Coupled CH₃ and CD₃ tops in 2,5-dimethylpyrazine

In 2,5-dimethylpyrazine (SMILES Cc1cnc(C)cn1), top 1 is a CH₃ on C and top 2 a CD₃ on C. Let φᵢ be top i's angle from the potential's minimum, right-handed about the bond that points out to it. With pᵢ = −i∂/∂φᵢ, yᵢ = 1 − cos 3φᵢ and sᵢ = sin 3φᵢ, the model on the torus is, in cm⁻¹,

H = 5.47p₁² + 2.84p₂² − 0.41p₁p₂ + 63y₁ + 63y₂ + 5y₁y₂ + s₁s₂.

The potential was fitted to MP2/def2-TZVP energies of relaxed structures (rms error 7 cm⁻¹), and the kinetic terms come from the moments of inertia; the rounded numbers define H. Each pᵢ is conserved modulo 3. Let E(σ₁,σ₂) be the lowest level with pᵢ ≡ σᵢ, and bound E(0,0), E(1,0), E(0,1), E(1,1) and E(1,−1) well enough to order them. All claims are about this model, not about experiment.

Bounds, including derived ones and the separated tops' levels, are rounded outwards (lower ones down, upper ones up), unless marked ≈. The percentage comes from the printed numbers.

First separate the tops, using −0.41p₁p₂ ≥ −0.205(p₁² + p₂²), 5y₁y₂ ≥ 0 and s₁s₂ ≥ −0.5(s₁² + s₂²). Then H ≥ h₁ + h₂, with h₁ = 5.265p₁² + 63y₁ − 0.5s₁² and h₂ = 2.635p₂² + 63y₂ − 0.5s₂². Plane waves with a bounded tail give their two lowest levels from below: h₁ has 34.781 and 103.239 for σ = 0, and 35.367 and 94.47 for σ = ±1; h₂ has 25.572 and 73.774 for σ = 0, and 25.608 and 72.863 for σ = ±1. The sum of the two tops' lowest levels bounds a sector's lowest level. The smaller sum with one top excited, β, bounds its next level.

sector | separable bound | β
(0,0) | 60.353 | 108.555
(1,0) | 60.939 | 109.141
(0,1) | 60.389 | 107.644
(1,1) | 60.975 | 108.23
(1,−1) | 60.975 | 108.23

Against the upper bound E(0,0) ≤ 62.5097195 found below, this is 2.16 too low (3.5% of E(0,0), in 400 ms), whereas the product state closest to the last Ritz vector below gives E(0,0) ≤ 62.537, 0.027 higher. Switching on one coupling at a time (uncertified), −0.41p₁p₂ moves the level by −0.016 and leaves a slack of 1.4; 5y₁y₂ moves the level by 0.37 and leaves a slack of 0.37; s₁s₂ moves the level by −0.00097 and leaves a slack of 0.35.

In waves with pᵢ = σᵢ + 3kᵢ, the diagonal is the kinetic energy plus 131, and the elements for a step in (p₁, p₂) are −34 for ±(3, 0), −34 for ±(0, 3), 1 for ±(3, 3) and 1.5 for ±(3, −3). Keep |kᵢ| ≤ M. The Ritz vector's mean and variance, evaluated exactly, go into Temple's inequality with β. In the table it first beats the separable bound at M = 2, where it is 62.6083 − 27.996/(108.555 − 62.6083) ≈ 61.999 for E(0,0). Differences between sectors are taken before the levels' bounds are rounded.

M | E(0,0) | E(1,0) − E(0,0) | E(0,1) − E(0,0) | E(1,1) − E(1,−1) | time
1 | [50, 67] | [−17, 18] | [−17, 17] | [−21, 21] | 8 ms
2 | [61.99, 62.61] | [−0.2, 1.3] | [−0.9, 0.8] | [−1.2, 1.2] | 20 ms
3 | [62.5024, 62.5106] | [0.623, 0.641] | [0.027, 0.055] | [−0.021, 0.020] | 30 ms
4 | [62.509681, 62.509723] | [0.63248, 0.63258] | [0.04523, 0.04542] | [−0.00067, −0.00038] | 60 ms
5 | [62.5097193, 62.5097195] | [0.63252, 0.63253] | [0.045362, 0.045364] | [−0.00052603, −0.00052523] | 80 ms
6 | [62.5097194, 62.5097195] | [0.63252, 0.63253] | [0.045363, 0.045364] | [−0.00052564, −0.00052563] | 100 ms

The sign of E(1,0) − E(0,0) is fixed at M = 3, the sign of E(0,1) − E(0,0) is fixed at M = 3 and the sign of E(1,1) − E(1,−1) is fixed at M = 4. The last row's bounds also put E(1,0) − E(0,1) in [0.58716, 0.58717] and E(1,1) − E(1,0) in [0.045278, 0.045279], so the order in 2,5-dimethylpyrazine is E(0,0) < E(0,1) < E(1,0) < E(1,1) < E(1,−1). The splitting E(1,0) − E(0,0) is 18.962 to 18.963 GHz. For independent tops the splittings would add; here the mean of E(1,±1) departs from that by an amount in [0.000177, 0.000178]. Alone, and uncertified, −0.41p₁p₂ would make E(1,1) − E(1,−1) equal to −0.00067, and s₁s₂ to −2.9×10⁻¹⁰.

Gaps and ratios use the printed bounds unless stated. Intermediate decimals and uncertified values are each rounded from full precision. The conclusions use the row M = 6.